Metropolis dynamics of a binary source with two bits of memory

A doubly infinite stationary sequence of bits continues with a 1 after 00, 01, 10 and 11 with probabilities 3/4, 3/4, 2/3 and 2/3. Each site flips at the rate min(1, new probability/old probability). Bound the generator's gap Δ in equilibrium.

All bounds are rounded outwards (lower ones down, upper ones up). The percentage width comes from the printed bounds.

Minus the generator is H = Σhᵢ, where hᵢ flips site i (the dot), and is a projector times the sum g of its two rates:
context | 0 → 1 | 1 → 0 | g
00·00 00·10 01·00 01·10 | 1 | 1/4 | 5/4
00·01 00·11 01·01 01·11 10·00 10·10 11·00 11·10 | 1 | 3/8 | 11/8
10·01 10·11 11·01 11·11 | 1 | 9/16 | 25/16

Path coupling gives Δ ≥ κ if a one-site difference between two copies always heals faster, by κ, than it spreads. It spreads to a neighbour at the difference of that neighbour's two flip rates. The worst contexts, one for each net rate:
context | healing rate | spreading rates at offsets −2,−1,1,2 | net
0010·0100 | 25/16 | 1/8, 0, 0, 1/8 | 21/16
0000·0000 | 5/4 | 0, 0, 0, 0 | 5/4
0000·0101 | 11/8 | 0, 0, 0, 3/16 | 19/16
So Δ ≥ 19/16. Taking each rate at its worst over all contexts, as Dobrushin does, leaves only 5/4 − 3/16 − 0 − 0 − 3/16 = 7/8.

On 2 free sites (in parentheses) between fixed ones, the nonzero blocks of H are
00(00,01,10,11)00: [[8,−4,−4,0], [−1,5,0,−4], [−1,0,5,−4], [0,−1,−1,2]]/4, eigenvalues 0, 5/4 (×2), 5/2
00(00,01,10,11)01 (and 3 more with this spectrum): [[16,−8,−8,0], [−3,11,0,−8], [−2,0,10,−8], [0,−2,−3,5]]/8, eigenvalues 0, 5/4, 11/8, 21/8
00(00,01,10,11)11 (and 3 more with this spectrum): [[16,−8,−8,0], [−3,11,0,−8], [−3,0,11,−8], [0,−3,−3,6]]/8, eigenvalues 0, 11/8 (×2), 11/4
01(00,01,10,11)01 (and 1 more with this spectrum): [[32,−16,−16,0], [−9,25,0,−16], [−4,0,20,−16], [0,−4,−9,13]]/16, eigenvalues 0, 5/4, 25/16, 45/16
01(00,01,10,11)11 (and 3 more with this spectrum): [[32,−16,−16,0], [−9,25,0,−16], [−6,0,22,−16], [0,−6,−9,15]]/16, eigenvalues 0, 11/8, 25/16, 47/16
11(00,01,10,11)11: [[32,−16,−16,0], [−9,25,0,−16], [−9,0,25,−16], [0,−9,−9,18]]/16, eigenvalues 0, 25/16 (×2), 25/8

On 3 free sites, the slowest blocks of H are
00(000,001,010,011,100,101,110,111)00: [[24,−8,−8,0,−8,0,0,0], [−2,18,0,−8,0,−8,0,0], [−2,0,18,−8,0,0,−8,0], [0,−2,−2,12,0,0,0,−8], [−2,0,0,0,18,−8,−8,0], [0,−3,0,0,−3,14,0,−8], [0,0,−2,0,−2,0,12,−8], [0,0,0,−3,0,−2,−3,8]]/8, characteristic polynomial x(4x − 5)²(2x − 5)(16x² − 64x + 59)(4x² − 26x + 41), eigenvalues 0, 5/4 (×2), (8 − √5)/4, 5/2, (8 + √5)/4, …
00(000,001,010,011,100,101,110,111)01 (and 1 more with this spectrum): [[48,−16,−16,0,−16,0,0,0], [−6,38,0,−16,0,−16,0,0], [−4,0,36,−16,0,0,−16,0], [0,−4,−6,26,0,0,0,−16], [−4,0,0,0,36,−16,−16,0], [0,−6,0,0,−9,31,0,−16], [0,0,−4,0,−4,0,24,−16], [0,0,0,−6,0,−4,−9,19]]/16, characteristic polynomial x(4x − 5)(512x³ − 2848x² + 4988x − 2793)(256x³ − 2384x² + 7254x − 7239), eigenvalues 0, 5/4, 1.28, 1.57, 2.53, …

A short certificate, checked exactly, is M = 0.5{h₁,h₂} + 0.5{h₂,h₃} + {h₁,h₃} + ΣᵢΣ_P aᵢ(P) g(P) Pᵢ ≥ 0, where h = Σg(P) P, with one projector P for each context:
context | g | a₁, a₂, a₃ | g − Σa
00·00, 00·10, 01·00 | 5/4 | 0, 0, 0.06 | 1.19
00·01, 01·01 | 11/8 | 0.2, 0, −0.02 | 1.195
00·11 | 11/8 | 0.15, 0, 0.03 | 1.195
01·10 | 5/4 | 0, 0.01, 0.05 | 1.19
01·11 | 11/8 | 0.15, 0.01, 0.02 | 1.195
10·00, 11·00 | 11/8 | 0, 0, 0.18 | 1.195
10·01, 10·11 | 25/16 | 0.2, 0, 0.17 | 1.1925
10·10 | 11/8 | 0.05, 0, 0.13 | 1.195
11·01 | 25/16 | 0.18, 0, 0.19 | 1.1925
11·10 | 11/8 | 0.05, 0.01, 0.12 | 1.195
11·11 | 25/16 | 0.2, 0.01, 0.16 | 1.1925
The anticommutators have total weight 1 at each distance up to 2, as in H², and farther terms commute and have products ≥ 0. So the translates of M add up to at most H² − 1.19H, and Δ ≥ 1.19.

The transfer matrix on 00, 01, 10, 11 is [[3,9,0,0], [0,0,3,9], [4,8,0,0], [0,0,4,8]]/12. From (12x + 1)(x − 1)(12x² + 1) = 0 its top eigenvalue is 1, with left vector (16, 36, 36, 81) and right (1, 1, 1, 1). So P(000) = 4/169, P(001) = 12/169, P(010) = 9/169, P(011) = 27/169, P(100) = 12/169, P(101) = 24/169, P(110) = 27/169, P(111) = 54/169.

Upper bounds. A test function Σₓe^(ikx)uₓ gives Δ ≤ f/S, its Dirichlet form over its variance, per site. Below, [w] is 1 where the string w occurs and 0 elsewhere. For u = [0] at k = π/2, f sums probability × rate × |change|² over one direction of each move that contributes: 00(1→0)00 1/169 × 1/4 × 1; 00(1→0)01 2/169 × 3/8 × 1; 00(1→0)10 3/169 × 1/4 × 1; 00(1→0)11 6/169 × 3/8 × 1; 10(1→0)00 2/169 × 3/8 × 1; 10(1→0)01 4/169 × 9/16 × 1; 10(1→0)10 6/169 × 3/8 × 1; 10(1→0)11 12/169 × 9/16 × 1; 01(1→0)00 3/169 × 1/4 × 1; 01(1→0)01 6/169 × 3/8 × 1; 01(1→0)10 6/169 × 1/4 × 1; 01(1→0)11 12/169 × 3/8 × 1; 11(1→0)00 6/169 × 3/8 × 1; 11(1→0)01 12/169 × 9/16 × 1; 11(1→0)10 12/169 × 3/8 × 1; 11(1→0)11 24/169 × 9/16 × 1. S is the Fourier sum of the covariances at all distances, and both come from unrounded values. The best few distinct bounds from each length of string, with k the best multiple of π/2 or π/3 for each u:
u | mean | covariance at distance 0, 1, … | k | S | f | Δ ≤
[0] | 4/13 | 36/169, 0, −3/169 | π/2 | 36/143 | 4/13 | 11/9
[01] | 36/169 | 0.168, −0.0454, −282/28561 | π/2 | 0.189 | 4/13 | 1.63
[11] | 81/169 | 0.250, 0.0898, −477/28561 | π/2 | 0.286 | 72/169 | 1.49
[011] | 27/169 | 0.134, −729/28561, −729/28561 | π/2 | 0.190 | 57/169 | 1.78
[101] | 24/169 | 0.122, −576/28561, 100/28561 | 2π/3 | 0.146 | 183/676 | 1.86
[1011] | 18/169 | 0.0952, −324/28561, −324/28561, 183/28561 | 2π/3 | 0.1305 | 189/676 | 2.15
Optimizing u on 3, 4, 5, 7, 9 sites (4, 8, 16, 64, 256 parameters, 0.5 s) gives Δ ≤ 11/9, 11/9, 1.22196, 1.22196, 1.22196 at k = π/2.

Lower bounds. Let εₘ be the least nonzero level of m consecutive terms with the worst fixed boundary. Terms more than 2 apart commute, so their products are ≥ 0, and ‖h‖ ≤ 25/16. Squaring the block and adding its translates, as Knabe did, then gives Δ ≥ (mεₘ − 2² × 25/16)/(m − 2). Gosset and Mozgunov's weights j(m + 1 − j) on the terms give (225/196)(ε₈ − 5/6) at m = 8. More flexibly, a semidefinite program makes Σᵢⱼhᵢhⱼ/(m − |i − j|) − γΣhᵢ/m + Y⊗1 − 1⊗Y ≥ 0 on the block, where Y acts on the excited states of m − 1 terms, within each class of strings that they connect. Over all translates Y cancels and only distant products are missing, so H² ≥ γH and Δ ≥ γ.
m | largest matrix | εₘ ≥ | that boundary | Knabe | Gosset–Mozgunov | unknowns in Y | γ | seconds
3 | 8 | 5/4 | 00…00 | none | none | 96 | 1.2156 | 0.08
4 | 16 | 5/4 | 00…00 | none | none | 448 | 1.2156 | 0.1
5 | 32 | 1.240 | 00…00 | none | none | 1920 | 1.22176 | 2
6 | 64 | 1.240 | 00…00 | 0.2975 | none | – | not run | 0.05
7 | 128 | 1.236 | 00…00 | 0.4804 | 0.279 | – | not run | 0.2
8 | 256 | 1.236 | 00…00 | 0.606 | 0.462 | – | not run | 0.6

What mattered at m = 5. Each version of that inequality is limited by a worst block state (uncertified), whose products at distance 0, 1, … add up to about the best γ, in units of its energy. With Y = 0 it has 31.5, ≈0, 37.0, ≈0, 31.5% of its energy on successive terms (averaged over degenerate states), whereas Y forces equal shares.
version | % of its energy in the leading contexts | products by distance | γ
Y = 0 | 11·11: 11, 01·11: 11, 11·10: 11, 00·11: 10, the rest: 57 | 1.397, ≈0, −0.257, ≈0, 0.0001 | 1.140
no products beyond distance 2 | 11·11: 25, 10·11: 13, 11·01: 13, 01·11: 9, the rest: 40 | 1.469, ≈0, −0.254 | 1.2157
full | 11·11: 26, 10·11: 13, 11·01: 13, 01·11: 9, the rest: 39 | 1.472, ≈0, −0.251, ≈0, 0.001 | 1.22176

So 1.22176 ≤ Δ ≤ 1.22196, a width of 0.016% of the upper bound.